# A lower bound on the energy of every unrestricted Hartree–Fock determinant with a given spin projection: 6 electrons in 5 orbitals of vinyl acetate

Vinyl acetate (C₄H₆O₂, SMILES C=COC(C)=O, with its heavy atoms numbered from the left). Bond lengths in Å: C4–C5 1.50; C5–H11 1.09. We keep 6 electrons in 5 localized RHF/6-31G orbitals, and freeze the other 40. Filled in the mean field: 1 = σ(C5–H11), 2 = p(O6), 3 = σ(C4–C5). Empty: 4 = σ*(C4–C5), 5 = σ*(C5–H11).

H = Σ h_pq E_pq + ½ Σ (pq|rs) (E_pq E_rs − δ_qr E_ps), where E_pq = a†_p↑ a_q↑ + a†_p↓ a_q↓. It is defined by these rounded integrals, in units of 10 millihartree, with h_pq = h_qp and (pq|rs) = (qp|rs) = (rs|pq). Any others are zero.
h11 = −255, h22 = −225, h33 = −293, h44 = −196, h55 = −167, h12 = 2, h13 = −14, h14 = 9, h15 = −21, h23 = −6, h24 = −4, h34 = 2, h35 = −4, h45 = 3
(11|11) = 68, (11|22) = 19, (11|33) = 41, (11|44) = 42, (11|55) = 63, (22|22) = 74, (22|33) = 30, (22|44) = 31, (22|55) = 19, (33|33) = 71, (33|44) = 64, (33|55) = 40, (44|44) = 63, (44|55) = 42, (55|55) = 64
(13|13) = 2, (14|14) = 2, (15|15) = 16, (24|24) = 2, (34|34) = 15, (35|35) = 2, (45|45) = 2
(11|13) = 2, (11|14) = −1, (11|23) = −1, (11|24) = 3, (11|25) = −1, (11|34) = −9, (11|35) = 2, (11|45) = −1, (22|14) = −1, (22|15) = 2, (22|23) = 2, (22|24) = −6, (22|25) = 1, (22|34) = 5, (33|12) = −1, (33|13) = 1, (33|14) = −3, (33|15) = 9, (33|23) = −1, (33|24) = 4, (33|34) = 3, (33|35) = 1, (33|45) = −1, (44|13) = 1, (44|14) = −2, (44|15) = 10, (44|23) = −1, (44|24) = 3, (44|34) = 1, (55|13) = 2, (55|15) = −2, (55|23) = −1, (55|24) = 3, (55|25) = −1, (55|34) = −9, (55|35) = 2, (55|45) = −1
(13|14) = −2, (13|15) = 1, (13|34) = −1, (13|35) = 2, (13|45) = −2, (14|15) = −1, (14|35) = −1, (14|45) = 2, (15|24) = 1, (15|34) = −4, (15|45) = 1, (23|34) = 2, (24|34) = −1, (35|45) = −2

Proved bounds are rounded outwards, and the gaps between them come from the printed numbers. Means, estimates and other approximate numbers below are rounded one at a time, so a list of them can miss its exact total in the last digit, and one that shows as zero may just be small.

Let E be the lowest energy of any single determinant with three up and three down electrons, whose orbitals are real combinations of these and may differ between the spins. A self-consistent field calculation finds only a stationary point. The aim is to prove how far below it the global minimum can be.

## The energy as a quadratic polynomial

A determinant is described by a density matrix γ for each spin, which is symmetric, has γ² = γ, and has the number of electrons as its trace. The mean-field determinant |22200⟩ has the energy −977. If δ↑ and δ↓ are the changes in γ from it, and δ is their sum, the energy changes by exactly
Σ_σ tr F_σ δ_σ + ½ Σ (pq|rs) δ_pq δ_rs − ½ Σ_σ Σ (pr|qs) δ_σpq δ_σrs.
Its Fock matrix F_σpq = h_pq + Σ (pq|rs)(γ↑ + γ↓)_rs − Σ (pr|qs) γ_σrs is
for both spins: F11 = −69, F22 = −53, F33 = −82, F44 = 59, F55 = 59, F13 = −11, F14 = 1, F15 = −1, F23 = −7, F24 = 2, F25 = −1, F34 = −1
The exchange term makes this polynomial non-convex. But we may add Σ_σ tr Λ_σ (γ_σ² − γ_σ) for any symmetric matrices Λ, as that is zero for every determinant. It adds tr Λ δ² to the quadratic part. If that makes it positive definite, completing the square gives a lower bound. We settle for the first such bound that comes within 2 millihartree of our upper bound, if one does.

## The natural multipliers

To cancel the linear terms among the filled orbitals and among the empty ones, take Λ = γ (μ − F) γ + (1 − γ)(F − μ)(1 − γ), where μ is free because the trace of δ_σ is zero. That leaves only the elements of F between filled and empty orbitals, which vanish at a stationary point. Choose μ to make the quadratic part as positive as possible:
for both spins, μ = 5: Λ11 = 74, Λ22 = 58, Λ33 = 87, Λ44 = 54, Λ55 = 54, Λ13 = 11, Λ23 = 7

Two kinds of change are most likely to make the quadratic part negative, because they move the two spins oppositely and so cost no Coulomb energy. Let Δ = F_aa − F_ii, averaged over the spins that move. Rotating a filled orbital i towards an empty one a, with δ↑_ia = −δ↓_ia = x, gives 2x² (Δ − (ii|aa) − (ia|ia)). Moving occupation, with δ↑_aa = −δ↑_ii = −δ↓_aa = δ↓_ii = x, gives 2x² (Δ − ½ (ii|ii) − ½ (aa|aa) + (ia|ia)).

| i → a | Δ | bracket for rotating | bracket for moving occupation |
| --- | --- | --- | --- |
| 1 → 4 | 128 | 84 | 64.5 |
| 1 → 5 | 128 | 49 | 78 |
| 2 → 4 | 112 | 79 | 45.5 |
| 2 → 5 | 112 | 93 | 43 |
| 3 → 4 | 141 | 62 | 89 |
| 3 → 5 | 141 | 99 | 75.5 |

An exact Cholesky factorization shows that the quadratic part is positive definite on traceless δ↑ and δ↓. Its lowest eigenvalue, for tr δ↑² + tr δ↓² = 1, is about 19. Completing the square on the linear terms that remain puts the polynomial's minimum at most 0.2 below −977, so E ≥ −977.20.

## A lower determinant

Going downhill numerically from 40 random starts, and keeping the lowest result, leads to these orbitals, as unnormalized combinations of orbitals 1 to 5:
for both spins: (1, 0, 0, −0.01, 0.01), (0, 1, 0, −0.02, 0.01) and (0, 0, 1, 0.01, 0)
Its occupations are about (2.00, 2.00, 2.00, 0.00, 0.00), and its mean of S² is about 0.00. Evaluating its energy exactly gives E ≤ −977.18, which is about 0.18 below the mean field.

## What correlation adds

Let E′ be the lowest energy of any state of 6 electrons.

H is small enough to diagonalize numerically, so we use the ground state and its energy to choose a short trial state, allowing up to six configurations and 20 determinants in all. For an upper bound, mix these configurations, where |2↑2↓0⟩ means a†_1↑ a†_1↓ a†_2↑ a†_3↑ a†_3↓ a†_4↓ acting on the vacuum, and so on:
φ1 = |22200⟩
φ2 = |02202⟩
φ3 = |22020⟩
φ4 = |↑2↑↓↓⟩ − 2|↑2↓↑↓⟩ + |↑2↓↓↑⟩ + |↓2↑↑↓⟩ − 2|↓2↑↓↑⟩ + |↓2↓↑↑⟩
φ5 = |2↑2↓0⟩ − |2↓2↑0⟩
The determinant |22200⟩ has the energy −2·255 − 2·225 − 2·293 + 68 + 74 + 71 + 4·19 + 4·41 + 4·30 − 2·2 = −977. By the Slater–Condon rules, the lower triangle of ⟨φi|H + 977|φj⟩ is
φ1: 0
φ2: 16, 168
φ3: 15, 0, 190
φ4: −24, −12, −12, 2298
φ5: 4, 0, −4, 0, 170
Take ψ′ = 100 φ1 − 9 φ2 − 8 φ3 + φ4 − 2 φ5. Then ⟨ψ′|H + 977|ψ′⟩ = −30174 and ⟨ψ′|ψ′⟩ = 10165, so E′ ≤ −977 − 30174/10165 ≤ −979.96.

So no such determinant comes within 2.76 of the true energy.

## Result

So −977.20 ≤ E ≤ −977.18 is proved for this Hamiltonian. No such determinant is more than 0.02 below the one that was found.

# The same method for 6 electrons in 5 orbitals of vinyl acetate with its C4–C5 bond stretched to 2.00 Å

Vinyl acetate (C₄H₆O₂, SMILES C=COC(C)=O, with its heavy atoms numbered from the left), with its C4–C5 bond stretched from 1.50 to 2.00 Å. Bond lengths in Å: C5–H11 1.09. We keep 6 electrons in 5 localized RHF/6-31G orbitals, and freeze the other 40. Filled in the mean field: 1 = σ(C5–H11), 2 = p(O6), 3 = σ(C4–C5). Empty: 4 = σ*(C4–C5), 5 = σ*(C5–H11).

H = Σ h_pq E_pq + ½ Σ (pq|rs) (E_pq E_rs − δ_qr E_ps), where E_pq = a†_p↑ a_q↑ + a†_p↓ a_q↓. It is defined by these rounded integrals, in units of 10 millihartree, with h_pq = h_qp and (pq|rs) = (qp|rs) = (rs|pq). Any others are zero.
h11 = −241, h22 = −215, h33 = −241, h44 = −198, h55 = −152, h12 = 2, h13 = −9, h14 = 7, h15 = −16, h23 = −7, h24 = −4, h25 = 1, h34 = 1, h35 = −3, h45 = 5
(11|11) = 69, (11|22) = 17, (11|33) = 35, (11|44) = 40, (11|55) = 63, (22|22) = 72, (22|33) = 29, (22|44) = 29, (22|55) = 17, (33|33) = 57, (33|44) = 53, (33|55) = 34, (44|44) = 54, (44|55) = 39, (55|55) = 63
(13|13) = 1, (14|14) = 2, (15|15) = 16, (23|23) = 1, (24|24) = 3, (34|34) = 15, (35|35) = 1, (45|45) = 2
(11|23) = −2, (11|24) = 4, (11|25) = −1, (11|34) = −10, (11|35) = 2, (11|45) = −1, (22|14) = −1, (22|15) = 2, (22|23) = 3, (22|24) = −8, (22|25) = 1, (22|34) = 6, (22|45) = −1, (33|12) = −1, (33|13) = 2, (33|14) = −3, (33|15) = 7, (33|24) = 4, (33|34) = 5, (33|45) = −1, (44|13) = 2, (44|14) = −2, (44|15) = 9, (44|24) = 4, (55|15) = −2, (55|23) = −2, (55|24) = 4, (55|25) = −1, (55|34) = −10, (55|35) = 2
(13|14) = −2, (13|15) = 1, (13|35) = 1, (13|45) = −1, (14|15) = −1, (14|35) = −1, (14|45) = 2, (15|23) = −1, (15|24) = 1, (15|34) = −4, (15|35) = −1, (23|34) = 3, (24|34) = −1, (34|35) = −1, (34|45) = −1, (35|45) = −1

Let E be the lowest energy of any single determinant with three up and three down electrons, whose orbitals are real combinations of these and may differ between the spins.

## The energy as a quadratic polynomial

The mean-field determinant |22200⟩ has the energy −876.
Its Fock matrix F_σpq = h_pq + Σ (pq|rs)(γ↑ + γ↓)_rs − Σ (pr|qs) γ_σrs is
for both spins: F11 = −69, F22 = −52, F33 = −58, F44 = 26, F55 = 59, F13 = −7, F14 = −1, F15 = 1, F23 = −8, F24 = 1, F45 = 1

## The natural multipliers

Choose μ to make the quadratic part as positive as possible:
for both spins, μ = −5: Λ11 = 64, Λ22 = 47, Λ33 = 53, Λ44 = 31, Λ55 = 64, Λ13 = 7, Λ23 = 8, Λ45 = 1

| i → a | Δ | bracket for rotating | bracket for moving occupation |
| --- | --- | --- | --- |
| 1 → 4 | 95 | 53 | 35.5 |
| 1 → 5 | 128 | 49 | 78 |
| 2 → 4 | 78 | 46 | 18 |
| 2 → 5 | 111 | 94 | 43.5 |
| 3 → 4 | 84 | 16 | 43.5 |
| 3 → 5 | 117 | 82 | 58 |

An exact Cholesky factorization shows that the quadratic part is positive definite on traceless δ↑ and δ↓. Its lowest eigenvalue, for tr δ↑² + tr δ↓² = 1, is about 5.2. Completing the square on the linear terms that remain puts the polynomial's minimum at most 0.09 below −876, so E ≥ −876.09.

Going downhill numerically from 40 random starts gets only about 0.083 below the mean field, so we keep the mean-field determinant.

## What correlation adds

Let E′ be the lowest energy of any state of 6 electrons.

H is small enough to diagonalize numerically, so we use the ground state and its energy to choose a short trial state, allowing up to six configurations and 20 determinants in all. For an upper bound, mix these configurations, where |↑2↓↑↓⟩ means a†_1↑ a†_2↑ a†_2↓ a†_3↓ a†_4↑ a†_5↓ acting on the vacuum, and so on:
φ1 = |22200⟩
φ2 = |22020⟩
φ3 = |02202⟩
φ4 = |↑2↑↓↓⟩ − 2|↑2↓↑↓⟩ + |↑2↓↓↑⟩ + |↓2↑↑↓⟩ − 2|↓2↑↓↑⟩ + |↓2↓↑↑⟩
The determinant |22200⟩ has the energy −2·241 − 2·215 − 2·241 + 69 + 72 + 57 + 4·17 + 4·35 + 4·29 − 2·1 − 2·1 = −876. By the Slater–Condon rules, the lower triangle of ⟨φi|H + 876|φj⟩ is
φ1: 0
φ2: 15, 97
φ3: 16, 0, 168
φ4: −24, −18, −18, 1728
Take ψ′ = 100 φ1 − 15 φ2 − 9 φ3 + φ4. Then ⟨ψ′|H + 876|ψ′⟩ = −40575 and ⟨ψ′|ψ′⟩ = 10318, so E′ ≤ −876 − 40575/10318 ≤ −879.93.

So no such determinant comes within 3.84 of the true energy.

## Result

So −876.09 ≤ E ≤ −876.00 is proved for this Hamiltonian. No such determinant is more than 0.09 below the mean-field one.

# The same method for 6 electrons in 5 orbitals of vinyl acetate with its C4–C5 bond stretched to 3.40 Å

Vinyl acetate (C₄H₆O₂, SMILES C=COC(C)=O, with its heavy atoms numbered from the left), with its C4–C5 bond stretched from 1.50 to 3.40 Å. Bond lengths in Å: C5–H11 1.09. We keep 6 electrons in 5 localized RHF/6-31G orbitals, and freeze the other 40. Filled in the mean field: 1 = σ(C5–H11), 2 = p(O6), 3 = σ(C4–C5). Empty: 4 = σ*(C4–C5), 5 = σ*(C5–H11). Only the repulsion integrals that round to at least 20 millihartree in size are kept, and the mean field of the others is included in h.

H = Σ h_pq E_pq + ½ Σ (pq|rs) (E_pq E_rs − δ_qr E_ps), where E_pq = a†_p↑ a_q↑ + a†_p↓ a_q↓. It is defined by these rounded integrals, in units of 10 millihartree, with h_pq = h_qp and (pq|rs) = (qp|rs) = (rs|pq). Any others are zero.
h11 = −219, h22 = −197, h33 = −191, h44 = −176, h55 = −130, h15 = −7, h23 = −9, h24 = −2, h34 = −2, h35 = −5, h45 = 6
(11|11) = 69, (11|22) = 14, (11|33) = 25, (11|44) = 37, (11|55) = 64, (22|22) = 67, (22|33) = 27, (22|44) = 26, (22|55) = 13, (33|33) = 46, (33|44) = 37, (33|55) = 24, (44|44) = 42, (44|55) = 35, (55|55) = 63
(14|14) = 3, (15|15) = 16, (23|23) = 2, (24|24) = 5, (34|34) = 15, (45|45) = 2
(11|23) = −4, (11|24) = 6, (11|34) = −12, (11|35) = 2, (22|23) = 5, (22|24) = −12, (22|34) = 6, (33|15) = 4, (33|23) = 2, (33|24) = 3, (33|34) = 10, (44|15) = 8, (44|24) = 4, (44|34) = −3, (55|15) = −2, (55|23) = −4, (55|24) = 6, (55|34) = −12, (55|35) = 2
(13|14) = −2, (14|45) = 2, (15|24) = 2, (15|34) = −4, (23|24) = −2, (23|34) = 4, (24|34) = −3

Let E be the lowest energy of any single determinant with three up and three down electrons, whose orbitals are real combinations of these and may differ between the spins.

## The energy as a quadratic polynomial

The mean-field determinant |22200⟩ has the energy −772.
Its Fock matrix F_σpq = h_pq + Σ (pq|rs)(γ↑ + γ↓)_rs − Σ (pr|qs) γ_σrs is
for both spins: F11 = −72, F22 = −50, F33 = −43, F44 = 1, F55 = 56, F15 = 1, F23 = −10, F35 = −1, F45 = 6

## The natural multipliers

Choose μ to make the quadratic part as positive as possible:
for both spins, μ = −16: Λ11 = 56, Λ22 = 34, Λ33 = 27, Λ44 = 17, Λ55 = 72, Λ23 = 10, Λ45 = 6

| i → a | Δ | bracket for rotating | bracket for moving occupation |
| --- | --- | --- | --- |
| 1 → 4 | 73 | 33 | 20.5 |
| 1 → 5 | 128 | 48 | 78 |
| 2 → 4 | 51 | 20 | 1.5 |
| 2 → 5 | 106 | 93 | 41 |
| 3 → 4 | 44 | −8 | 15 |
| 3 → 5 | 99 | 75 | 44.5 |

Here the quadratic part isn't positive. Its lowest eigenvalue, for tr δ↑² + tr δ↓² = 1, is about −9.4. For example, with the nonzero elements
δ↑34 = 1, δ↓34 = −1
it is −16. Either there is a lower determinant, or these multipliers are too weak to show that there isn't.

## A lower determinant

Going downhill numerically from 40 random starts, and keeping the lowest result, leads to these orbitals, as unnormalized combinations of orbitals 1 to 5:
for spin up: (1, 0, 0, 0.01, −0.03), (0, 1, 0, −0.17, 0.01) and (0, 0, 1, 0.41, −0.01)
for spin down: (1, 0, 0, 0, −0.02), (0, 1, 0, 0.21, −0.02) and (0, 0, 1, −0.54, 0.07)
Its occupations are about (2.00, 1.94, 1.64, 0.41, 0.01), and its mean of S² is about 0.66. Evaluating its energy exactly gives E ≤ −774.90, which is about 2.90 below the mean field.

Its Fock matrix, which the working uses unrounded, has these elements, apart from any that round to zero:
for spin up: F11 = −64.7, F22 = −53.9, F33 = −48.6, F44 = 2.4, F55 = 61.7, F12 = −0.1, F13 = 0.3, F14 = −0.5, F15 = 3.9, F23 = −13.6, F24 = 5.8, F25 = −0.1, F34 = −22.4, F35 = −0.8, F45 = 5.8
for spin down: F11 = −68, F22 = −49.7, F33 = −33.7, F44 = −6.7, F55 = 61.1, F12 = 0.1, F13 = −0.4, F14 = 0.5, F15 = 2.9, F23 = −9.9, F24 = −5.9, F25 = 0.6, F34 = 18.1, F35 = −2.7, F45 = 7.8

With the same rule for Λ about this determinant, the best choice is μ = −14 for spin up and μ = −15 for spin down.

The quadratic part's lowest eigenvalue is then about −2.6, which isn't enough.

## Using the limits on the occupations

So far nothing says directly that each occupation lies between 0 and 1. The term (pp|pp) δ↑_pp δ↓_pp can then be negative even for a filled or an empty orbital, by taking one spin's occupation outside that range. But γ↑_pp γ↓_pp and (1 − γ↑_pp)(1 − γ↓_pp) are nonnegative, so we may subtract multiples of them, which cancels part of that term. Tuning for the most positive quadratic part, with a penalty on large multiples, and then rounding, subtract
27(1 − γ↑33)(1 − γ↓33) + 17 γ↑44 γ↓44

With the same rule for Λ about this determinant, the best choice is μ = −14 for spin up and μ = −14 for spin down.

The quadratic part's lowest eigenvalue is then about −1.9, which isn't enough.

## Tuning all the multipliers

Large enough multipliers always make the quadratic part positive, but they leave a linear term, and completing the square then costs something. Tuning all the multipliers numerically for the best bound, with a safety margin so that the quadratic part stays positive when they are rounded, gives
for spin up: Λ11 = 51.4, Λ22 = 29.5, Λ33 = 34, Λ44 = 26.6, Λ55 = 76.2, Λ12 = −0.1, Λ13 = 0.2, Λ14 = −0.4, Λ15 = 0.7, Λ23 = 7.6, Λ24 = 7.1, Λ25 = 0.4, Λ34 = 1.4, Λ35 = 0.1, Λ45 = 5.9
for spin down: Λ11 = 54.1, Λ22 = 34.1, Λ33 = 41.1, Λ44 = 20.8, Λ55 = 73.6, Λ12 = −0.1, Λ13 = 0.4, Λ14 = −0.4, Λ15 = 0.5, Λ23 = 6.4, Λ24 = 7.2, Λ25 = −0.1, Λ34 = −0.5, Λ35 = 0.2, Λ45 = 6.2
and, in place of any earlier ones, the nonnegative products to subtract are 81.5(1 − γ↑11)(1 − γ↓11) + 89.9(1 − γ↑22)(1 − γ↓22) + 46.8 γ↑55 γ↓55.

An exact Cholesky factorization shows that the quadratic part is positive definite on traceless δ↑ and δ↓. Its lowest eigenvalue, for tr δ↑² + tr δ↓² = 1, is about 0.18. Completing the square on the linear terms that remain puts the polynomial's minimum at most 1.36 below −774.9, so E ≥ −776.26.

That leaves room for a lower determinant, so we try 260 more random starts, but they do no better than the first 40.

## What correlation adds

Let E′ be the lowest energy of any state of 6 electrons.

H is small enough to diagonalize numerically, so we use the ground state and its energy to choose a short trial state, allowing up to six configurations and 20 determinants in all. For an upper bound, mix these configurations, where |2↑↓20⟩ means a†_1↑ a†_1↓ a†_2↑ a†_3↓ a†_4↑ a†_4↓ acting on the vacuum, and so on:
φ1 = |22200⟩
φ2 = |22020⟩
φ3 = |02202⟩
φ4 = |2↑↓20⟩ − |2↓↑20⟩
φ5 = |22↑↓0⟩ − |22↓↑0⟩
φ6 = |20220⟩
The determinant |22200⟩ has the energy −2·219 − 2·197 − 2·191 + 69 + 67 + 46 + 4·14 + 4·25 + 4·27 − 2·2 = −772. By the Slater–Condon rules, the lower triangle of ⟨φi|H + 772|φj⟩ is
φ1: 0
φ2: 15, 58
φ3: 16, 0, 164
φ4: 6, −18, 0, 120
φ5: 0, −26, 0, 6, 74
φ6: 5, 2, 0, −24, 4, 117
Take ψ′ = 20 φ1 − 6 φ2 − 2 φ3 − 2 φ4 − 2 φ5 − φ6. Then ⟨ψ′|H + 772|ψ′⟩ = −2987 and ⟨ψ′|ψ′⟩ = 457, so E′ ≤ −772 − 2987/457 ≤ −778.53.

So no such determinant comes within 2.27 of the true energy.

## Result

So −776.26 ≤ E ≤ −774.90 is proved for this Hamiltonian. No such determinant is more than 1.36 below the one that was found.

# The same method for one C=S bond and one lone pair of thioacetaldehyde with the three bonds at C2 each 8° out of plane

Thioacetaldehyde (C₂H₄S, SMILES CC=S, with its heavy atoms numbered from the left), with the three bonds at C2 each 8° out of plane. Bond lengths in Å: C2–S 1.61. We keep 6 electrons in 5 localized RHF/cc-pVDZ orbitals, and freeze the other 26. Filled in the mean field: 1 = σ(C2–S), 2 = π(C2–S), 3 = p(S). Empty: 4 = π*(C2–S), 5 = σ*(C2–S).

H = Σ h_pq E_pq + ½ Σ (pq|rs) (E_pq E_rs − δ_qr E_ps), where E_pq = a†_p↑ a_q↑ + a†_p↓ a_q↓. It is defined by these rounded integrals, in units of 5 millihartree, with h_pq = h_qp and (pq|rs) = (qp|rs) = (rs|pq). Any others are zero.
h11 = −639, h22 = −478, h33 = −464, h44 = −420, h55 = −418, h12 = 2, h13 = −2, h14 = 4, h15 = 7, h24 = 10, h25 = −4, h35 = −1, h45 = −5
(11|11) = 139, (11|22) = 91, (11|33) = 81, (11|44) = 92, (11|55) = 113, (22|22) = 82, (22|33) = 73, (22|44) = 80, (22|55) = 84, (33|33) = 93, (33|44) = 66, (33|55) = 79, (44|44) = 92, (44|55) = 88, (55|55) = 104
(12|12) = 11, (13|13) = 5, (14|14) = 4, (15|15) = 24, (23|23) = 3, (24|24) = 23, (25|25) = 5, (34|34) = 2, (35|35) = 5, (45|45) = 6
(11|13) = 1, (11|14) = −1, (11|15) = 11, (11|24) = 9, (11|25) = 2, (22|24) = −1, (22|25) = 1, (33|12) = −1, (33|14) = −1, (33|15) = −12, (33|24) = −13, (33|25) = 1, (33|45) = 1, (44|12) = 1, (44|15) = 12, (44|24) = 13, (55|14) = −1, (55|15) = 8, (55|24) = 5, (55|25) = 1
(12|14) = 3, (12|15) = 1, (12|24) = 2, (12|25) = −1, (12|45) = 7, (13|35) = −4, (14|24) = 1, (14|25) = 4, (14|45) = 3, (15|24) = 18, (15|45) = −1, (23|34) = −2, (24|45) = −1

Let E be the lowest energy of any single determinant with three up and three down electrons, whose orbitals are real combinations of these and may differ between the spins.

## The energy as a quadratic polynomial

The mean-field determinant |22200⟩ has the energy −1906.
Its Fock matrix F_σpq = h_pq + Σ (pq|rs)(γ↑ + γ↓)_rs − Σ (pr|qs) γ_σrs is
for both spins: F11 = −172, F22 = −82, F33 = −71, F44 = 27, F55 = 100, F13 = −1, F14 = −1, F15 = −1, F25 = 2, F35 = −1, F45 = −3

## The natural multipliers

Choose μ to make the quadratic part as positive as possible:
for both spins, μ = −21: Λ11 = 151, Λ22 = 61, Λ33 = 50, Λ44 = 48, Λ55 = 121, Λ13 = 1, Λ45 = −3

| i → a | Δ | bracket for rotating | bracket for moving occupation |
| --- | --- | --- | --- |
| 1 → 4 | 199 | 103 | 87.5 |
| 1 → 5 | 272 | 135 | 174.5 |
| 2 → 4 | 109 | 6 | 45 |
| 2 → 5 | 182 | 93 | 94 |
| 3 → 4 | 98 | 30 | 7.5 |
| 3 → 5 | 171 | 87 | 77.5 |

Here the quadratic part isn't positive. Its lowest eigenvalue, for tr δ↑² + tr δ↓² = 1, is about −4.9. For example, with the nonzero elements
δ↑33 = −1, δ↑44 = 1, δ↑24 = 1, δ↓33 = 1, δ↓44 = −1, δ↓24 = −1
it is −33. Either there is a lower determinant, or these multipliers are too weak to show that there isn't.

Going downhill numerically from 40 random starts finds nothing that is even a millihartree lower.

## Using the limits on the occupations

Tuning for the most positive quadratic part, with a penalty on large multiples, and then rounding, subtract
32(1 − γ↑33)(1 − γ↓33) + 56 γ↑44 γ↓44

With the same rule for Λ about this determinant, the best choice is μ = −26 for both spins.

The quadratic part's lowest eigenvalue is then about −0.062, which isn't enough.

## Tuning all the multipliers

Tuning all the multipliers numerically for the best bound, with a safety margin so that the quadratic part stays positive when they are rounded, gives
for both spins: Λ11 = 145.8, Λ22 = 55.9, Λ33 = 44.8, Λ44 = 53.4, Λ55 = 126.2, Λ13 = 1, Λ24 = 1, Λ45 = −3
and, in place of any earlier ones, the nonnegative products to subtract are 29.8(1 − γ↑33)(1 − γ↓33) + 54.6 γ↑44 γ↓44.

An exact Cholesky factorization shows that the quadratic part is positive definite on traceless δ↑ and δ↓. Its lowest eigenvalue, for tr δ↑² + tr δ↓² = 1, is about 0.34. Completing the square on the linear terms that remain puts the polynomial's minimum at most 0.12 below −1906, so E ≥ −1906.12.

## What correlation adds

Let E′ be the lowest energy of any state of 6 electrons.

H is small enough to diagonalize numerically, so we use the ground state and its energy to choose a short trial state, allowing up to six configurations and 20 determinants in all. For an upper bound, mix these configurations, where |↑↓2↑↓⟩ means a†_1↑ a†_2↓ a†_3↑ a†_3↓ a†_4↑ a†_5↓ acting on the vacuum, and so on:
φ1 = |22200⟩
φ2 = |20220⟩
φ3 = |↑↑2↓↓⟩ − 2|↑↓2↑↓⟩ + |↑↓2↓↑⟩ + |↓↑2↑↓⟩ − 2|↓↑2↓↑⟩ + |↓↓2↑↑⟩
φ4 = |02202⟩
The determinant |22200⟩ has the energy −2·639 − 2·478 − 2·464 + 139 + 82 + 93 + 4·91 + 4·81 + 4·73 − 2·11 − 2·5 − 2·3 = −1906. By the Slater–Condon rules, the lower triangle of ⟨φi|H + 1906|φj⟩ is
φ1: 0
φ2: 23, 118
φ3: 108, 66, 3240
φ4: 24, 0, 66, 383
Take ψ′ = 50 φ1 − 8 φ2 − φ3 − 3 φ4. Then ⟨ψ′|H + 1906|ψ′⟩ = −20709 and ⟨ψ′|ψ′⟩ = 2585, so E′ ≤ −1906 − 20709/2585 ≤ −1914.01.

So no such determinant comes within 7.89 of the true energy.

## Result

So −1906.12 ≤ E ≤ −1906.00 is proved for this Hamiltonian. No such determinant is more than 0.12 below the mean-field one.